One qubit and two modes with transverse coupling

With Pauli matrices X, Y, Z and untruncated oscillators a and b, in units of a's quantum,
H = 0.5Z + a†a + 2b†b + 0.5X(a + a†) + 0.5X(b + b†).
Bound the ground energy E from below, by sums of squares and by constraints on the ground state's moments.

Bounds are rounded outwards (lower ones down, upper ones up). Gaps and percentages come from the printed numbers, unless stated otherwise.

H is real and commutes with Z(−1)^(a†a + b†b). A Ritz state with up to 8 quanta gives E ≤ −0.72402790, which is S ≈ 0.224 below the uncoupled level at −0.500. Dropping the squares A†A with A = 0.5X + a and 2A†A with A = 0.25X + b leaves −0.375 + 0.5Z, so E ≥ −0.8750, a gap of 0.67 S.

Any other squares A†A may be dropped too, if what remains acts on the qubit alone. Letting A combine a, a†, b, b† and qubit operators of the same symmetry gives −0.7415, closing 88% of that gap. Further terms in A, the best pair first:
Za and Za†: −0.7280, 97% closed (in their place, the pair with Zb would reach about −0.7344).
Zb and Zb†: −0.7255, 99% closed.

Pruned and rounded, such a certificate is H = R + Σ Qᵢⱼvᵢ†vⱼ, with Q positive semidefinite and given by its lower triangle:
v = (X, iY, a, a†, b, b†, Za, Za†),
Q = [0.374; −0.265, 0.305; 0.171, −0.032, 0.48; 0.044, −0.048, −0.007, 0.012; 0.435, −0.069, −0.015, 0, 1.979; 0.065, −0.069, 0, 0.015, 0, 0.021; −0.075, 0.22, 0.015, −0.005, 0.02, −0.014, 0.487; −0.059, 0.065, 0.005, −0.015, 0.014, −0.02, 0.007, 0.021].
Expanding reproduces H's terms with oscillators, for example:
Xa: 0.171 + 0.044 + 0.22 + 0.065 = 0.5
Xb: 0.435 + 0.065 = 0.5
a†a: 0.48 + 0.012 + 0.487 + 0.021 = 1
b†b: 1.979 + 0.021 = 2
iYa: 0.075 − 0.059 + 0.032 − 0.048 = 0
iYb: 0.069 − 0.069 = 0
a²: −0.007 + 0.007 = 0
b†a: −0.015 + 0.015 = 0
Za²: 0.005 − 0.005 = 0
Za†a: 2·0.015 − 2·0.015 = 0
What remains is R = −0.733, so E ≥ −0.733. This short version closes 94% of the first gap.

Allowing every A that is linear in the oscillators is the same as minimizing ⟨H⟩ over moments of degree 2 with all ⟨A†A⟩ ≥ 0, and gives −0.7255. An eigenstate also has ⟨[H, O]⟩ = 0, which that optimum violates. Of the most violated cases, these four gain most, with shares from unrounded bounds:
[H, Xa] = −0.5 − Xa + iYa has the mean 0.0082. Imposed alone, it closes 2.9% of what is left.
[H, iYa] = −0.5Z + Xa − iYa − Za² − Za†a − Zab − Zb†a has the mean 0.0083. Imposed alone, it closes under 1% of what is left.
[H, Xb] = −0.5 − 2Xb + iYb has the mean 0.0047. Imposed alone, it closes under 1% of what is left.
[H, iYb] = −0.5Z + Xb − 2iYb − Zab − Za†b − Zb² − Zb†b has the mean 0.0046. Imposed alone, it closes under 1% of what is left.
A ground state has ⟨O†[H, O]⟩ ≥ 0 as well, since O cannot lower its energy. The cases that limit the fourth moments are
O = a²: ⟨Xa†²a + 2a†²a²⟩ ≤ 0.
O = ab: ⟨0.5(Xa†b†a + Xa†b†b) + 3a†b†ab⟩ ≤ 0.
O = b²: ⟨Xb†²b + 4b†²b²⟩ ≤ 0.

In the table O runs over the products whose commutator fits the degree, and ⟨Oᵢ†[H, Oⱼ]⟩ is a positive matrix.
constraints | moments | lower bound | gap/S | time
degree 2: squares | 17 | −0.7255 | 0.0066 | 10 ms
and [H, O] | 17 | −0.7251 | 0.0048 | 20 ms
and O†[H, O] | 17 | −0.7251 | 0.0048 | 30 ms
degree 4: squares alone | 75 | −0.7255 | 0.0066 | 50 ms
and O†[H, O] for O = a², ab, b² | 75 | −0.7240350 | 3.2e-5 | 50 ms
and [H, O] | 75 | −0.7240329 | 2.2e-5 | 50 ms
and O†[H, O] | 75 | −0.72402792* | 8.9e-8 | 90 ms
*Proved, but the solver was too inaccurate to tell whether these constraints give more.
Squares of degree 4 alone gain nothing, as their quartic terms cannot cancel. The solver's residuals are bounded with the ground state's ‖aᵏψ‖ ≤ 0.5ᵏ and ‖bᵏψ‖ ≤ 0.25ᵏ, which follow from taking those powers for O. Maximizing ⟨H⟩ under the last row's constraints gives E ≤ −0.7240279 with no trial state.

With ⟨H⟩ held below the Ritz bound, the sixth row encloses these moments of the equal mixture of ground states:
moment | first row's optimum (uncertified) | proved
⟨Z⟩ | −0.808 | [−0.8104, −0.8103]
⟨Xa⟩ | −0.304 | [−0.2973, −0.2972]
⟨Xb⟩ | −0.186 | [−0.1840, −0.1839]
⟨a²⟩ | 0.152 | [0.1486, 0.1487]
⟨a†a⟩ | 0.097 | [0.0928, 0.0930]
⟨b†b⟩ | 0.036 | [0.0346, 0.0347]